Temple and Schur bounds for Fe₅ as a trigonal bipyramid without equatorial bonds

All 5 sites are Fe³⁺ (s = 5/2). H = Σ J Sᵢ·Sⱼ over 6 bonds (model values, cm⁻¹):
J = 80 on 1–5
J = 70 on 2–4
J = 60 on 1–4, 2–5, 3–4, 3–5
Bound E(S), the lowest energy of total spin S, and find the ground state's spin.

Bounds are rounded outwards (lower ones down, upper ones up), and the squared elements w and the terms of Schur's sum are rounded up. Errors and differences come from the printed numbers.

With S(…) summing spins, H is H₀ = 60 S(1,2,3)·S(4,5) plus V = 20 S₁·S₅ + 10 S₂·S₄. If S(1,3), S(1,2,3) and S(4,5) have spins a, b and c, H₀ has Kambe's levels ε = −30 b(b+1) − 30 c(c+1) + 30 S(S+1). Piece by piece,
  20 S₁·S₅ ≥ −20×(5/2)×(5/2 + 1) = −175
  10 S₂·S₄ ≥ −10×(5/2)×(5/2 + 1) = −87.5
So V ≥ −175 − 87.5 = −262.5.

By Weyl, a sector's nth level is at least its nth ε − 262.5; ρ is this bound for n = 2. Its first Kambe state has ⟨H⟩ = η ≥ E, where each bond of V adds J × projection factors × the dot product of the groups it joins. V's squared elements w to other states follow from 6j symbols, and only nonzero ones are listed. Temple gives E ≥ η − Σw/(ρ − η) if η < ρ. The Schur complement gives E ≥ L if L < ρ and Σ w/(ε − 262.5 − L) ≤ η − L.

S = 5/2, 111 multiplets: (a, b, c) = (5, 15/2, 5) at ε = −2550, (4, 13/2, 5) at −2100, (5, 13/2, 5) at −2100, (4, 13/2, 4) at −1800, …
  η = −2550 + 20×(1/3)×(1/2)×(−85/2) + 10×(1/3)×(1/2)×(−85/2) = −2762.5, and ρ = −2362.5.
  To (4, 13/2, 5) at −2100: w = 20²×25/42 < 238.1
  To (4, 13/2, 4) at −1800: w = 20²×25/14 < 714.3
  To (5, 13/2, 4) at −1800: w = (20 + 2×10)²×25/42 < 952.4
  Temple: E ≥ −2762.5 − 1904.8/400 ≥ −2767.27.
  Schur: L = −2765.47 works, as 238.1/402.97 + 714.3/702.97 + 952.4/702.97 ≤ 0.591 + 1.017 + 1.355 = 2.963 ≤ 2.97.

S = 7/2, 120 multiplets: (a, b, c) = (5, 15/2, 5) at ε = −2340, (5, 15/2, 4) at −2040, (4, 13/2, 5) at −1890, (5, 13/2, 5) at −1890, …
  η = −2340 + 20×(1/3)×(1/2)×(−39) + 10×(1/3)×(1/2)×(−39) = −2535, and ρ = −2302.5.
  To (5, 15/2, 4) at −2040: w = (20 − 10)²×119/144 < 82.64
  To (4, 13/2, 5) at −1890: w = 20²×153/112 < 546.5
  To (4, 13/2, 4) at −1590: w = 20²×34/21 < 647.7
  To (5, 13/2, 4) at −1590: w = (20 + 2×10)²×34/63 < 863.5
  Temple: E ≥ −2535 − 2140.34/232.5 ≥ −2544.21.
  Schur: L = −2538.97 works, as 82.64/236.47 + 546.5/386.47 + 647.7/686.47 + 863.5/686.47 ≤ 0.35 + 1.415 + 0.944 + 1.258 = 3.967 ≤ 3.97.

Diagonalization certifies −2765.0075 ≤ E(5/2) ≤ −2765.0074. Errors from that upper end, relative to η − E ≈ −2762.5 + 2765.0074 = 2.5074, with Schur and Ritz keeping the lowest Kambe states exactly:
  Weyl: ≥ −2812.5 (1894%)
  Temple: ≥ −2767.27 (90%)
  1 state: ≥ −2765.47 (18%), ≤ −2762.5 (100%)
  3 states: ≥ −2765.36 (14%), ≤ −2762.98 (81%)
  5 states: ≥ −2765.0093 (0.076%), ≤ −2764.994 (0.53%)
  11 states: ≥ −2765.0087 (0.052%), ≤ −2764.9987 (0.35%)
  18 states: ≥ −2765.0075 (<0.01%), ≤ −2765.0073 (<0.01%)
Second-order perturbation theory, −2762.5 − 238.1/450 − 714.3/750 − 952.4/750 ≈ −2765.25, is too low by 9.7% of η − E.

For other spins Weyl gives E(3/2) ≥ −2512.5 from (4, 13/2, 5), E(9/2) ≥ −2332.5 from (5, 15/2, 5), E(1/2) ≥ −2212.5 from (3, 11/2, 5), and no less for the rest. So S = 5/2 is lowest, by between −2538.97 + 2765.0074 = 226.0374 and −2535 + 2765.0075 = 230.0075 cm⁻¹.